How many s, p, d, f and g electrons does Hf⁸⁺ have?

The hafnium ion Hf⁸⁺ has 64 electrons and a fixed nucleus, with H = Σᵢ(−½∇ᵢ² − 72/rᵢ) + W (continuum, nonrelativistic, atomic units), where W sums 1/rᵢⱼ over 2016 pairs. Let n count the electrons with orbital angular momentum l. Bound ⟨n⟩ in an exact ground state, of energy E.

Bounds are rounded outwards (lower ones down, upper ones up). The gap and percentages come from the printed numbers.

The Hartree–Fock determinant [Kr] 4d¹⁰ 4f¹³ 5s² 5p³ ⁵F gives E ≤ −14303. So for any number t, a lower bound L on H + tn gives, in the ground state, t⟨n⟩ ≥ L − E ≥ L + 14303. Smearing the 64 electrons to Gaussians of width s lowers their repulsion, and their difference from a screening charge (charges q shaped like exp(−r²/a²)) has a positive Coulomb energy. Dropping that square gives Onsager's inequality W ≥ Σᵢu(rᵢ) − D, with u(r) = maxₛ[Σq erf(r/√(a² + s²))/r − 1/(√(2π)s)] and D = ΣΣqq′/√(π(a² + a′²)). That leaves independent electrons, whose lowest levels we add up. At t = 0, (q, a) = (2.1, 0.022), (8.1, 0.07), (18.4, 0.19), (34.2, 0.52) gives D ≤ 5416.23 (the unrounded sum of self-energies near 80.0, 374, 711, 897 and cross terms near 262, 228, 156, 831, 596, 1283). At a few radii, with one term for each Gaussian and the smeared electron's self-energy last, adding the terms as rounded:

r | best s | u(r) | screened charge 72 − ru
0.01 | 0.014 | 87 + 127 + 109 + 74 − 28 = 369 | 68.3
0.03 | 0.019 | 60 + 119 + 108 + 74 − 21 = 340 | 61.8
0.1 | 0.040 | 21.0 + 74.6 + 98.2 + 73.1 − 10.0 = 256.9 | 46.3
0.3 | 0.093 | 7.0 + 27.0 + 58.6 + 65.9 − 4.3 = 154.2 | 25.7
1 | 0.32 | 2.10 + 8.10 + 18.40 + 33.50 − 1.25 = 60.85 | 11.2
3 | 1.3 | 0.70 + 2.70 + 6.13 + 11.37 − 0.31 = 20.59 | 10.2

Lower bounds on the filled levels of −½∇² − 72/r + u are 1s² −2238.95, 2s² −373.41, 2p⁶ −359.03, 3s² −89.28, 3p⁶ −82.44, 3d¹⁰ −69.39, 4s² −22.06, 4p⁶ −19.16, 4d¹⁰ −13.77, 5s² −7.24, 4f¹⁴ −6.68, 5p² −6.31, so E ≥ −9163.40 − 5416.23 ≥ −14580. That gap, 277 or 1.9% of the upper bound's size, gets divided by t, so t can't be small, while a large t distorts the atom.

The term tn shifts every level of one l by t, so t > 0 bounds the count from below and t < 0 from above. Each time the screening is refitted and the levels are refilled. An l that the determinant leaves empty is only lowered. The table has the best t tried from a round series, and, if that gives information, a smaller and a larger one.

l | t | L | count
s | 150 | −13772 | ≥ 3.5
s | 300 | −13172 | ≥ 3.7
s | 700 | −12211 | ≥ 2.9
s | −15 | −14801 | ≤ 33.2
s | −30 | −15168 | ≤ 28.9
s | −70 | −16607 | ≤ 33.0
p | 30 | −14122 | ≥ 6.0
p | 70 | −13642 | ≥ 9.4
p | 150 | −13059 | ≥ 8.2
p | −15 | −15008 | ≤ 47.0
p | −30 | −15568 | ≤ 42.2
p | −70 | −17445 | ≤ 44.9
d | 30 | −14166 | ≥ 4.5
d | 70 | −13766 | ≥ 7.6
d | 150 | −13632 | ≥ 4.4
d | −15 | −15045 | ≤ 49.5
d | −30 | −15625 | ≤ 44.1
d | −70 | −17452 | ≤ 45.0
f | 3000 | −14524 | ≥ −0.1 (no information)
f | −15 | −14849 | ≤ 36.4
f | −30 | −15298 | ≤ 33.2
f | −70 | −16736 | ≤ 34.8
g | −15 | −14693 | ≤ 26.0
g | −30 | −15015 | ≤ 23.8
g | −70 | −16403 | ≤ 30.0

With the s levels raised by 300, (q, a) = (3.4, 0.029), (13.2, 0.1), (28.8, 0.33), (18.2, 0.78) gives D ≤ 5222.75 and, per electron, the lower bounds 1s² −1946.75, 2p⁶ −364.52, 3p⁶ −86.64, 2s² −78.79, 3d¹⁰ −73.77, 4p⁶ −21.15, 4d¹⁰ −15.71, 4f¹⁴ −8.54, 5p⁶ −6.58, 5d² −4.85, so H + tn ≥ −7948.48 − 5222.75 ≥ −13172. Compared with t = 0, the filling has 4 more in 5p and 2 more in 5d, with 2 fewer in 3s, 2 fewer in 4s and 2 fewer in 5s. Hence the s count is ≥ (−13172 + 14303)/300 ≥ 3.7.

With the p levels raised by 70, (q, a) = (3.3, 0.028), (13, 0.1), (26.6, 0.3), (20.5, 0.79) gives D ≤ 5213.64 and, per electron, the lower bounds 1s² −2245.40, 2s² −377.78, 2p⁶ −293.58, 3s² −93.13, 3d¹⁰ −73.18, 4s² −24.98, 4d¹⁰ −16.58, 3p⁶ −16.30, 4f¹⁴ −9.37, 5s² −8.05, 5d⁸ −5.19, so H + tn ≥ −8428.26 − 5213.64 ≥ −13642. Compared with t = 0, the filling has 8 more in 5d, with 6 fewer in 4p and 2 fewer in 5p. Hence the p count is ≥ (−13642 + 14303)/70 ≥ 9.4.

With the d levels lowered by 30, (q, a) = (3.7, 0.03), (15.5, 0.11), (22.2, 0.33), (21.2, 1.2) gives D ≤ 4570.23 and, per electron, the lower bounds 1s² −2258.42, 2s² −391.04, 2p⁶ −376.64, 3d¹⁰ −116.96, 3s² −106.92, 3p⁶ −100.08, 4d¹⁰ −57.00, 5d¹⁰ −39.83, 4s² −35.42, 6d¹⁰ −34.28, 7d⁴ −32.47, so H + tn ≥ −11054.50 − 4570.23 ≥ −15625. Compared with t = 0, the filling has 10 more in 5d, 10 more in 6d and 4 more in 7d, with 6 fewer in 4p, 14 fewer in 4f, 2 fewer in 5s and 2 fewer in 5p. Hence the d count is ≤ (−15625 + 14303)/(−30) ≤ 44.1.

Taking the best rows, and that each count lies between 0 and 64:

l | determinant | certified
s | 2 + 2 + 2 + 2 + 2 | 3.7 to 28.9
p | 6 + 6 + 6 + 3 | 9.4 to 42.2
d | 10 + 10 | 7.6 to 44.1
f | 13 | 0.0 to 33.2
g | 0 | 0.0 to 23.8

The lower bounds account for 20.7 of the 64 electrons, or 32%. The table shows a positive mean count for s, p and d, and leaves that open for f and g.